Keeping one direction of a positive remainder for a sech-type well in three-dimensional hyperbolic space

(a) A particle in three-dimensional hyperbolic space of curvature −1 has H = −∇² + V with V = −12 sech⁴r + 6 sech⁶r (ħ²/2m = 1), where r is the distance from a fixed point. E₀ is its lowest energy. Compare V with a solvable potential, then improve that bound by the Cauchy–Schwarz inequality.
(b) As in (a), with V = −20 sech⁴r + 6 sech⁶r.

Bounds are rounded outwards (lower ones down, upper ones up). Percentages come from the rounded numbers as printed.

(a) The ground state has no node, so work among radial states. Here ∇²ψ = ψ″ + 2ψ′ coth r, with weight sinh²r. Put y = sech²r ∈ (0, 1], so that y′ = −2y tanh r, tanh²r = 1 − y and V = 6y³ − 12y².

With the Pöschl–Teller potential V₀ = −6y, H₀ has levels eₙ = 1 − (1 − 2n)² for n < 1/2, and a continuum from 1. It has φ = sech²r at energy e₀ = 0 and a gap Δ = 1 above it. The remainder P = V − V₀ is nonnegative,
  V − V₀ = 6y − 12y² + 6y³ = 6y(1 − y)² ≥ 0
and dropping it gives E₀ ≥ 0.

Keep instead P ≥ |Pφ⟩⟨Pφ|/⟨P⟩ and H₀ ≥ e₀ + Δ(1 − |φ⟩⟨φ|). Their sum exceeds e₀ by at least the lower eigenvalue δ of a 2 × 2 matrix on the span of φ and Pφ, with trace Δ + ⟨P²⟩/⟨P⟩ and determinant Δ⟨P⟩. Averaging over the normalized φ², ⟨yⁿ⁺¹⟩/⟨yⁿ⟩ = 2(n + 1)/(2n + 5), so ⟨y⟩ = 2/5, ⟨y²⟩ = 8/35, ⟨y³⟩ = 16/105, ⟨y⁴⟩ = 128/1155, ⟨y⁵⟩ = 256/3003 and ⟨y⁶⟩ = 1024/15015. Then
  ⟨P⟩ = ⟨6y − 12y² + 6y³⟩ = 12/5 − 96/35 + 32/35 = 4/7
  ⟨P²⟩ = ⟨36y² − 144y³ + 216y⁴ − 144y⁵ + 36y⁶⟩ = 288/35 − 768/35 + 9216/385 − 12288/1001 + 12288/5005 = 288/715
  trace = 1 + (288/715)/(4/7) = 1219/715 and determinant = 4/7
so E₀ ≥ δ = 1219/1430 − √((1219/1430)² − 4/7) > 0.4584. From above, φ itself gives E₀ ≤ 4/7 < 0.5715.

Take ψ = (1 + y/2)φ with φ = (sech r)^(7/4), so that ψ′/φ = (−7/4 − 15y/8) tanh r. Averaging over the normalized φ², ⟨yⁿ⁺¹⟩/⟨yⁿ⟩ = (4n + 3)/(4n + 9), so ⟨y⟩ = 1/3, ⟨y²⟩ = 7/39, ⟨y³⟩ = 77/663, ⟨y⁴⟩ = 55/663 and ⟨y⁵⟩ = 209/3315. Then
  norm = ⟨1 + y + y²/4⟩ = 1 + 1/3 + 7/156 = 215/156
  kinetic = ⟨49/16 + 7y/2 − 195y²/64 − 225y³/64⟩ = 49/16 + 7/6 − 35/64 − 5775/14144 = 69461/21216
  potential = ⟨−12y² − 6y³ + 3y⁴ + 3y⁵/2⟩ = −28/13 − 154/221 + 55/221 + 209/2210 = −5541/2210
and E₀ ≤ (69461/21216 − 5541/2210)/(215/156) < 0.5564.

So 0.4584 ≤ E₀ ≤ 0.5564, a gap of 22% of the binding energy (0.446 below the continuum at 1). Numerically (uncertified) E₀ ≈ 0.55435. On the same scale the lower bounds 0.0000 and 0.4584 miss it by 124% and 22%, and the upper bounds 0.5715 and 0.5564 by 3.8% and 0.46%. The projection recovers 83% of what dropping P lost.

(b) Put y = sech²r ∈ (0, 1], so that y′ = −2y tanh r, tanh²r = 1 − y and V = 6y³ − 20y².

With the Pöschl–Teller potential V₀ = −63y/4, H₀ has levels eₙ = 1 − (5/2 − 2n)² for n < 5/4, and a continuum from 1. It has φ = (sech r)^(7/2) at energy e₀ = −21/4 and a gap Δ = 6 above it. The remainder P = V − V₀ is nonnegative,
  V − V₀ = 63y/4 − 20y² + 6y³ = y(1 − y)(14 − 6y) + 7y/4 ≥ 0
and dropping it gives E₀ ≥ −21/4.

Averaging over the normalized φ², ⟨yⁿ⁺¹⟩/⟨yⁿ⟩ = (2n + 5)/(2(n + 4)), so ⟨y⟩ = 5/8, ⟨y²⟩ = 7/16, ⟨y³⟩ = 21/64, ⟨y⁴⟩ = 33/128, ⟨y⁵⟩ = 429/2048 and ⟨y⁶⟩ = 715/4096. Then
  ⟨P⟩ = ⟨63y/4 − 20y² + 6y³⟩ = 315/32 − 35/4 + 63/32 = 49/16
  ⟨P²⟩ = ⟨3969y²/16 − 630y³ + 589y⁴ − 240y⁵ + 36y⁶⟩ = 27783/256 − 6615/32 + 19437/128 − 6435/128 + 6435/1024 = 9903/1024
  trace = 6 + (9903/1024)/(49/16) = 28719/3136 and determinant = 147/8
so E₀ ≥ −21/4 + δ = −21/4 + 28719/6272 − √((28719/6272)² − 147/8) > −2.2810. From above, φ itself gives E₀ ≤ −21/4 + 49/16 = −35/16 = −2.1875.

Take ψ = (1 + 2y)φ with φ = (sech r)^(5/2), so that ψ′/φ = (−5/2 − 9y) tanh r. Averaging over the normalized φ², ⟨yⁿ⁺¹⟩/⟨yⁿ⟩ = (2n + 3)/(2(n + 3)), so ⟨y⟩ = 1/2, ⟨y²⟩ = 5/16, ⟨y³⟩ = 7/32, ⟨y⁴⟩ = 21/128 and ⟨y⁵⟩ = 33/256. Then
  norm = ⟨1 + 4y + 4y²⟩ = 1 + 2 + 5/4 = 17/4
  kinetic = ⟨25/4 + 155y/4 + 36y² − 81y³⟩ = 25/4 + 155/8 + 45/4 − 567/32 = 613/32
  potential = ⟨−20y² − 74y³ − 56y⁴ + 24y⁵⟩ = −25/4 − 259/16 − 147/16 + 99/32 = −913/32
and E₀ ≤ (613/32 − 913/32)/(17/4) = −75/34 < −2.2058.

So −2.2810 ≤ E₀ ≤ −2.2058, a gap of 2.3% of the binding energy (3.21 below the continuum at 1). Numerically (uncertified) E₀ ≈ −2.20742. On the same scale the lower bounds −5.2500 and −2.2810 miss it by 95% and 2.3%, and the upper bounds −2.1875 and −2.2058 by 0.62% and 0.050%. The projection recovers 98% of what dropping P lost.